Bound states of a waveguide junction with four leads

· · ↑ · · · A → · ·
· · B C D · E · · ·
· · · F G H I J K L
M N O P · · · Q R ·
↓ · · S · · · ↓ · ·

The lettered columns are 4, 4, 5, 4, 5, 4, 5, 4, 3 and 5 wide, and the rows, from the top, 5, 3, 5, 5 and 4 high. Each arrow continues its row or column to infinity. With hard walls, bound the eigenvalues λₙ of −∇² below the continuum.

Bounds are rounded outwards (lower ones down, upper ones up). Gaps and binding energies come from the printed numbers.

The leads are 4 and 5 wide, so the continuum's edge is π²/25 = 0.3947842. Hersch's method gives each shared border its own number p, and adds p∫ψ² over that border to the energy on one side and −p∫ψ² on the other, which changes nothing in total. Each piece then separates into intervals with these Robin coefficients at their ends (∞ at walls), and λ₁ is at least the lowest piece's level. The table gives each interval's two coefficients and its ground state, with rounded constants and coordinates measured within the piece, and adds up the exact levels, each rounded down.

piece | x ends: ground state | y ends: ground state | level ≥
A | (∞, 0.43): sin(0.464x) | (−0.21, ∞): sinh(0.0778(5−y)) | 0.215 − 0.007 = 0.208
B | (∞, −0.54): sinh(0.535x) | (∞, 0.43): sin(0.706y) | −0.287 + 0.498 = 0.211
C | (0.54, −0.18): sinh(0.0698x + 0.13) | (−0.09, ∞): sin(0.459(3−y)) | −0.005 + 0.210 = 0.205
D | (0.18, ∞): sin(0.399(5−x)) | (−0.28, ∞): sin(0.227(3−y)) | 0.159 + 0.051 = 0.210
E | (∞, ∞): sin(πx/5) | (−0.41, 0.21): cosh(0.432(3−y) + 0.53) | 0.394 − 0.187 = 0.207
F | (∞, −0.02): sin(0.380x) | (0.33, 0.09): cos(0.252y − 0.92) | 0.144 + 0.063 = 0.207
G | (0.02, 0.11): cos(0.152x − 0.13) | (∞, 0.28): sin(0.430y) | 0.023 + 0.184 = 0.207
H | (−0.11, −0.39): cosh(0.433x − 0.26) | (∞, ∞): sin(πy/5) | −0.188 + 0.394 = 0.206
I | (0.39, −0.14): sinh(0.0570x + 0.15) | (∞, 0.41): sin(0.460y) | −0.004 + 0.211 = 0.207
J | (0.14, 0.08): cos(0.225x − 0.56) | (0.17, ∞): sin(0.395(5−y)) | 0.050 + 0.156 = 0.206
K | (−0.08, 0.44): sin(0.248(3−x) + 0.51) | (0.13, ∞): sin(0.380(5−y)) | 0.061 + 0.144 = 0.205
L | (−0.44, ∞): sinh(0.428(5−x)) | (∞, ∞): sin(πy/5) | −0.184 + 0.394 = 0.210
M | (∞, −0.3): sinh(0.198x) | (0.64, ∞): sin(0.496(5−y)) | −0.040 + 0.246 = 0.206
N | (0.3, −0.42): cosh(0.425x + 0.88) | (∞, ∞): sin(πy/5) | −0.181 + 0.394 = 0.213
O | (0.42, −0.43): cosh(0.430x + 2.2) | (∞, ∞): sin(πy/5) | −0.186 + 0.394 = 0.208
P | (0.43, ∞): sin(0.557(4−x)) | (0.64, −0.33): sinh(0.321y + 0.55) | 0.310 − 0.104 = 0.206
Q | (∞, 0.14): sin(0.466x) | (0.64, −0.17): sinh(0.0914y + 0.14) | 0.216 − 0.009 = 0.207
R | (−0.14, ∞): sin(0.415(3−x)) | (∞, −0.13): sin(0.198y) | 0.172 + 0.039 = 0.211
S | (∞, ∞): sin(πx/4) | (∞, −0.64): sinh(0.632y) | 0.616 − 0.400 = 0.216

The leads at M and Q, with p = −0.64, have π²/16 − 0.64² ≥ 0.207 and the leads at A and B, with p = −0.43, have π²/25 − 0.43² ≥ 0.209. So λ₁ ≥ 0.205.

Cutting off a lead 1.5 widths down with a Robin wall of coefficient κ leaves a tail that costs at least its threshold minus κ². So λₙ is at least the smaller of that and the cut region's n-th level, which finite elements bound by Lehmann–Goerisch. The same functions, with tails that decay at the rate κ, give upper bounds. Binding is the edge minus the upper bound.

n | widest lead's κ | lower | upper | binding/edge | gap/binding
1 | 0.3986 | 0.235819 | 0.235823 | 40.3% | 0.0025%
2 | 0.3912 | 0.241673 | 0.241676 | 38.8% | 0.0020%
3 | 0.2651 | 0.324447 | 0.324459 | 17.8% | 0.017%
4 | 0.09411 | 0.385904 | 0.385922 | 2.24% | 0.20%
5 | 0.07164 | 0.389630 | 0.389648 | 1.30% | 0.35%

Neumann cuts at the arrows' tails (Robin ones in narrower leads) leave level 6 at or above 0.4406, so exactly five levels lie below the edge. The maps give the trial probabilities in percent (uncertified), with the sign of ψ, or ± where both signs matter.

n = 1, with under 1% in the leads:
 ·  ·  ·  ·  ·  · <1  ·  ·  ·
 ·  · <1  1  1  ·  1  ·  ·  ·
 ·  ·  ·  1  3  1  8 33 19  2
<1 <1 <1 <1  ·  ·  · 20 10  ·
 ·  ·  · <1  ·  ·  ·  ·  ·  ·

n = 2, with under 1% in the leads:
  ·   ·   ·   ·   ·   ·  <1   ·   ·   ·
  ·   ·  <1  +8 +13   ·  <1   ·   ·   ·
  ·   ·   · +25 +45  +2  <1  −2  −1  <1
 <1  <1  <1  +1   ·   ·   ·  −2  −1   ·
  ·   ·   ·  <1   ·   ·   ·   ·   ·   ·

n = 3, with 3% in the leads:
  ·   ·   ·   ·   ·   · +11   ·   ·   ·
  ·   ·  <1  <1  <1   · +17   ·   ·   ·
  ·   ·   ·  −1  ±1  +8 +45  ±3  −3  −1
 <1  <1  <1  <1   ·   ·   ·  −4  −3   ·
  ·   ·   ·  <1   ·   ·   ·   ·   ·   ·

n = 4, with 15% in the leads:
  ·   ·   ·   ·   ·   · +10   ·   ·   ·
  ·   ·  <1  <1  <1   ·  +1   ·   ·   ·
  ·   ·   ·  +3  −2  −3  −2  <1  <1  <1
 +3  +9 +27 +24   ·   ·   ·  <1  <1   ·
  ·   ·   ·  +1   ·   ·   ·   ·   ·   ·

n = 5, with 37% in the leads:
  ·   ·   ·   ·   ·   · +19   ·   ·   ·
  ·   ·  <1  <1  <1   ·  ±1   ·   ·   ·
  ·   ·   ·  ±1  <1  −2  −7  −1  <1  <1
 −2  −5 −13 −10   ·   ·   ·  +1  <1   ·
  ·   ·   ·  −1   ·   ·   ·   ·   ·   ·